12 to 139 fermions held together by anharmonic springs

N identical fermions move in the three-dimensional continuum at zero total momentum, with H = Σpᵢ²/2m + Σv(rᵢⱼ) over all pairs and v(r) = r² + 0.1 r⁴. Units are ħ = m = 1. They have four spin states. Bound the bottom E of the spectrum when these hold 3 + 3 + 3 + 3, 4 + 4 + 4 + 3, 8 + 8 + 7 + 7 or 35 + 35 + 35 + 34 particles.

Bounds are rounded outwards (lower ones down, upper ones up), with each boson energy in the summary rounded up. Gaps come from the printed numbers.

Pairs. At zero total momentum H is the sum over pairs of ap² + v with a = 2/N (Hall–Post), so an even pair is above that operator's lowest even level, and an odd pair above its lowest odd one. Even pairs outnumber odd ones by at most Σ(column − row) over the Young diagram whose columns are the spin populations.
Stars. H is also half the sum, over each choice of a central particle, of the others moving independently around it in ap² + v with a = 1/(N − 1) (Lévy-Leblond). They must fill its levels by Pauli's rule. Let Fₙ be the sum of the lowest n states; labels such as 1p count the levels within a partial wave. A spin state with n particles then contributes [(N − n)Fₙ + nFₙ₋₁]/2.
Upper bounds come from determinants of oscillator orbitals, the lowest being exp(−r²/2s), filled in the order x, y, z, xx, xy, xz, yy, …. With Q quanta, their internal kinetic energy is (Q + (3/2)(N − 1))/2s, and their potential energy is a sum of Talmi integrals Iₖ, the means of v in the densities r²ᵏ exp(−r²/2s). As v is convex in r², any tangent α + λr² lies below it, and that solvable problem bounds E from the same side (envelope theory).

N = 3 + 3 + 3 + 3. At a = 1/6 the even and odd levels are at least 1.281 and 2.169. The diagram gives 6, so at least 30 of the 66 pairs are odd, and E ≥ 36 × 1.281 + 30 × 2.169 ≥ 111.1. At a = 1/11 the lowest states are at or above 0.936 (1s) and 1.579 (1p ×3), so E ≥ 18 F₃ + 6 F₂ = 18 × 4.094 + 6 × 2.515 ≥ 88.7. The determinant has Q = 8 and ⟨H⟩ = 12.25/s + 30I₀ + 24I₁ + 12I₂. At s = 0.182, I₀, I₁, … ≈ 0.5957, 1.026, 1.483, so ⟨H⟩ ≈ 67.3 + 60.3 and E ≤ 127.6. The tangent at r = 0.916 has α ≈ −0.07040 and λ ≈ 1.168, so E ≥ 66α + 24.5√(24λ) ≥ 125.0.

N = 4 + 4 + 4 + 3. At a = 2/15 the even and odd levels are at least 1.141 and 1.929. The diagram gives 0, so on average at least 52.5 of the 105 pairs are odd, and E ≥ 52.5 × 1.141 + 52.5 × 1.929 ≥ 161.1. At a = 1/14 the lowest states are at or above 0.826 (1s) and 1.393 (1p ×3), so E ≥ 16.5 F₄ + 12 F₃ + 1.5 F₂ = 16.5 × 5.005 + 12 × 3.612 + 1.5 × 2.219 ≥ 129.2. The determinant has Q = 11 and ⟨H⟩ = 16/s + (165/4)I₀ + 45I₁ + (75/4)I₂. At s = 0.165, I₀, I₁, … ≈ 0.5358, 0.9203, 1.327, so ⟨H⟩ ≈ 97.0 + 88.4 and E ≤ 185.4. The tangent at r = 0.88 has α ≈ −0.05997 and λ ≈ 1.155, so E ≥ 105α + 32√(30λ) ≥ 182.0.

N = 8 + 8 + 7 + 7. At a = 1/15 the even and odd levels are at least 0.798 and 1.344. The diagram gives −55, so at least 245 of the 435 pairs are odd, and E ≥ 190 × 0.798 + 245 × 1.344 ≥ 480.9. At a = 1/29 the lowest states are at or above 0.569 (1s), 0.956 (1p ×3) and 1.350 (1d ×5), so E ≥ 22 F₈ + 31 F₇ + 7 F₆ = 22 × 8.837 + 31 × 7.487 + 7 × 6.137 ≥ 469.4. The determinant has Q = 40 and ⟨H⟩ = 41.75/s + (7445/64)I₀ + (2841/16)I₁ + (1179/32)I₂ + (1093/16)I₃ + (2301/64)I₄. At s = 0.117, I₀, I₁, … ≈ 0.3715, 0.6329, 0.9052, 1.189, 1.483, so ⟨H⟩ ≈ 356.8 + 323.5 and E ≤ 680.3. The tangent at r = 0.835 has α ≈ −0.048612 and λ ≈ 1.1394, so E ≥ 435α + 83.5√(60λ) ≥ 669.2.

N = 35 + 35 + 35 + 34. At a = 2/139 the even and odd levels are at least 0.3650 and 0.6118. The diagram gives −2139, so at least 5865 of the 9591 pairs are odd, and E ≥ 3726 × 0.3650 + 5865 × 0.6118 ≥ 4948. At a = 1/138 the lowest states are at or above 0.2580 (1s), 0.4317 (1p ×3), 0.6068 (1d ×5), 0.6089 (2s), 0.7832 (1f ×7), 0.7866 (2p ×3), 0.9609 (1g ×9), 0.9655 (2d ×5) and 0.9675 (3s), so E ≥ 156 F₃₅ + 105 F₃₄ + 17 F₃₃ = 156 × 27.4813 + 105 × 26.5138 + 17 × 25.5483 ≥ 7505. The determinant has Q = 416 and ⟨H⟩ = 311.5/s + ⟨V⟩. At s = 0.0559, ⟨H⟩ ≈ 5572.5 + 5209.8 and E ≤ 10783. The tangent at r = 0.719 has α ≈ −0.026725 and λ ≈ 1.1034, so E ≥ 9591α + 623√(278λ) ≥ 10654.

Summary. The first bound puts every pair in the even level. The gap is between the best lower bound and the upper one, relative to the trial state's kinetic energy.
N | no Pauli rule | parity | stars | envelope | upper bound | gap
3 + 3 + 3 + 3 | 84.5 | 111.1 | 88.7 | 125.0 | 127.6 | 3.9% (envelope)
4 + 4 + 4 + 3 | 119.8 | 161.1 | 129.2 | 182.0 | 185.4 | 3.5% (envelope)
8 + 8 + 7 + 7 | 347.1 | 480.9 | 469.4 | 669.2 | 680.3 | 3.1% (envelope)
35 + 35 + 35 + 34 | 3500 | 4948 | 7505 | 10654 | 10783 | 2.3% (envelope)
Subtracting the energy of a Gaussian state of as many bosons proves that antisymmetry costs at least 125.0 − 84.7 = 40.3 for N = 12, 182.0 − 119.9 = 62.1 for N = 15, 669.2 − 347.3 = 321.9 for N = 30 and 10654 − 3502 = 7152 for N = 139.